A dilute three-dimensional Bose gas with two repulsive steps

Spinless bosons fill space, with ħ = mass = 1 and a pair potential v(r) that is 36 up to r = 0.7, 9 up to r = 1 and 0 beyond. We bound the ground-state energy per particle, e, in the thermodynamic limit, at the densities n = 0.00005, n = 0.000001, n = 2×10⁻¹⁰ and n = 5×10⁻¹⁴.

Bounds on e are rounded outwards (lower ones down, upper ones up), and the gaps between them come from the printed numbers. Each k² is rounded down.

Solve ∇²f = vf outwards, with sinh(κr)/r and cosh(κr)/r, κ = √v: κ = 6 gives f′/f = 4.574 at r = 0.7 and κ = 3 gives f′/f = 2.350 at r = 1. Matching 1 − a/r gives the scattering length a = 2.350/3.35 = 0.7015. Energies marked * are in units of the dilute limit, 2πna. The mean field would give e* ≤ 8.678.

Dyson's lemma. If −∇²f + vf = k²f has f > 0 and f′ ≥ 0 up to R, then integrating along rays in the other particles' Voronoi cells gives H ≥ k²X/2, where X counts the particles with a neighbour within R. The others form a packing, so their share is at most √2/(nR³) (Hales), and e ≥ k²(1 − share)/2.

From above, take such an f with f′(b) just above 0, scaled to 1 from b on. Its product over pairs has e = (n/2)∫g(v − ½∇²ln f) (Jackson–Feenberg). The bracket is nonnegative, and as f ≤ 1 the pair distribution obeys g ≤ f²/(1 − h)², with h = n∫(1 − f²). So e ≤ e₂/(1 − h)², where e₂ = (n/2)∫(f′² + vf²).

Quantity | n = 0.00005 | n = 0.000001 | n = 2×10⁻¹⁰ | n = 5×10⁻¹⁴
na³ | 0.0000173 | 3.45×10⁻⁷ | 6.90×10⁻¹¹ | 1.73×10⁻¹⁴
R | 38 | 140 | 2600 | 41000
k² | 0.0000396 | 7.73×10⁻⁷ | 1.19×10⁻¹⁰ | 3.05×10⁻¹⁴
packed share | 0.515 | 0.5154 | 0.402 | 0.4104
e* ≥ | 0.0435 | 0.0424 | 0.0403 | 0.0407
b | 15 | 50 | 800 | 15000
h | 0.02033 | 0.00445 | 0.000226 | 0.0000198
e₂* | 1.05893 | 1.01706 | 1.0011 | 1.00006
e* ≤ | 1.1034 | 1.0262 | 1.0016 | 1.0001

Cells (Lieb–Yngvason). In Neumann cells of side ℓ, keep a share η of the kinetic energy, with gap Δ = ηπ²/(2ℓ²), and turn the rest into UX, with U = (1 − η)k²/2. In the constant state |0⟩ of p particles, let q be the chance that a pair is within R, and q₀ ≤ 1 its value without walls. Then ⟨X⟩ ≥ x = p(q/q₀)(1 − (1 − q₀)^(p−1)), and counting pairs gives ⟨X²⟩/⟨X⟩ ≤ w = min(p, p(p − 1)q[2 + (p − 2)(4q₀ + (p − 3)q)]/x). Since X ≥ X|0⟩⟨0|X/⟨X⟩, the cell's energy Eₚ is at least the smaller root of E² − (Δ + Uw)E + ΔUx, and E₁ = 0. If Eₚ ≥ μp − c up to a p at which Eₚ ≥ μp, superadditivity extends that to all p, and e ≥ μ − c/(nℓ³). The tables show a few p, and their x, w and Eₚ* use unrounded inputs.

n = 0.00005: ℓ = 35, R = 15, k² = 0.000679 and η = 0.33 give Δ* = 6.03, U* = 1.03 and q = 0.1929. Take μ* = 0.3022.
p | 2 | 4 | 6
x | 0.3857 | 1.635 | 3.035
w | 2.000 | 4.000 | 6.000
Eₚ* | 0.3083 | 1.127 | 1.815
Eₚ* − μ*p | −0.2961 | −0.0818 | 0.0018
The worst of all p ≤ 6 is p = 1, so e* ≥ 0.3022 − 0.3022/2.14375, which certifies 0.161.

n = 0.000001: ℓ = 140, R = 45, k² = 0.0000237 and η = 0.26 give Δ* = 14.9, U* = 1.99 and q = 0.09411. Take μ* = 0.49686.
p | 2 | 3 | 7 | 10
x | 0.1882 | 0.5254 | 2.808 | 5.008
w | 2.000 | 2.748 | 7.000 | 10.00
Eₚ* | 0.30012 | 0.79516 | 3.2499 | 4.9694
Eₚ* − μ*p | −0.6936 | −0.69542 | −0.22812 | 0.0008
The worst of all p ≤ 10 is p = 3, so e* ≥ 0.49686 − 0.69542/2.744, which certifies 0.243.

n = 2×10⁻¹⁰: ℓ = 3500, R = 560, k² = 1.2×10⁻⁸ and η = 0.17 give Δ* = 77.7, U* = 5.65 and q = 0.01423. Take μ* = 0.9733.
p | 2 | 4 | 8 | 16 | 24
x | 0.02847 | 0.1679 | 0.7572 | 3.035 | 6.538
w | 2.000 | 2.203 | 2.988 | 6.249 | 12.12
Eₚ* | 0.1406 | 0.8250 | 3.655 | 13.37 | 23.37
Eₚ* − μ*p | −1.806 | −3.0682 | −4.1314 | −2.2028 | 0.0108
The worst of all p ≤ 24 is p = 8, so e* ≥ 0.9733 − 4.1314/8.575, which certifies 0.491.

n = 5×10⁻¹⁴: ℓ = 79000, R = 7300, k² = 5.41×10⁻¹² and η = 0.092 give Δ* = 330, U* = 11.1 and q = 0.002972. Take μ* = 1.379.
p | 2 | 12 | 25 | 54 | 83
x | 0.005944 | 0.3859 | 1.717 | 7.815 | 17.74
w | 2.000 | 2.440 | 3.955 | 11.50 | 25.46
Eₚ* | 0.06207 | 4.019 | 17.72 | 75.00 | 136.9
Eₚ* − μ*p | −2.69593 | −12.529 | −16.755 | 0.534 | 22.443
The worst of all p ≤ 83 is p = 25, so e* ≥ 1.379 − 16.755/24.65195, which certifies 0.699.

Result | n = 0.00005 | n = 0.000001 | n = 2×10⁻¹⁰ | n = 5×10⁻¹⁴
e* ≥, cells reoptimized for Temple's Ux(Δ − Uw)/(Δ − Ux) | 0.137 | 0.214 | 0.470 | 0.694
best gap/upper bound | 85% | 76% | 51% | 30%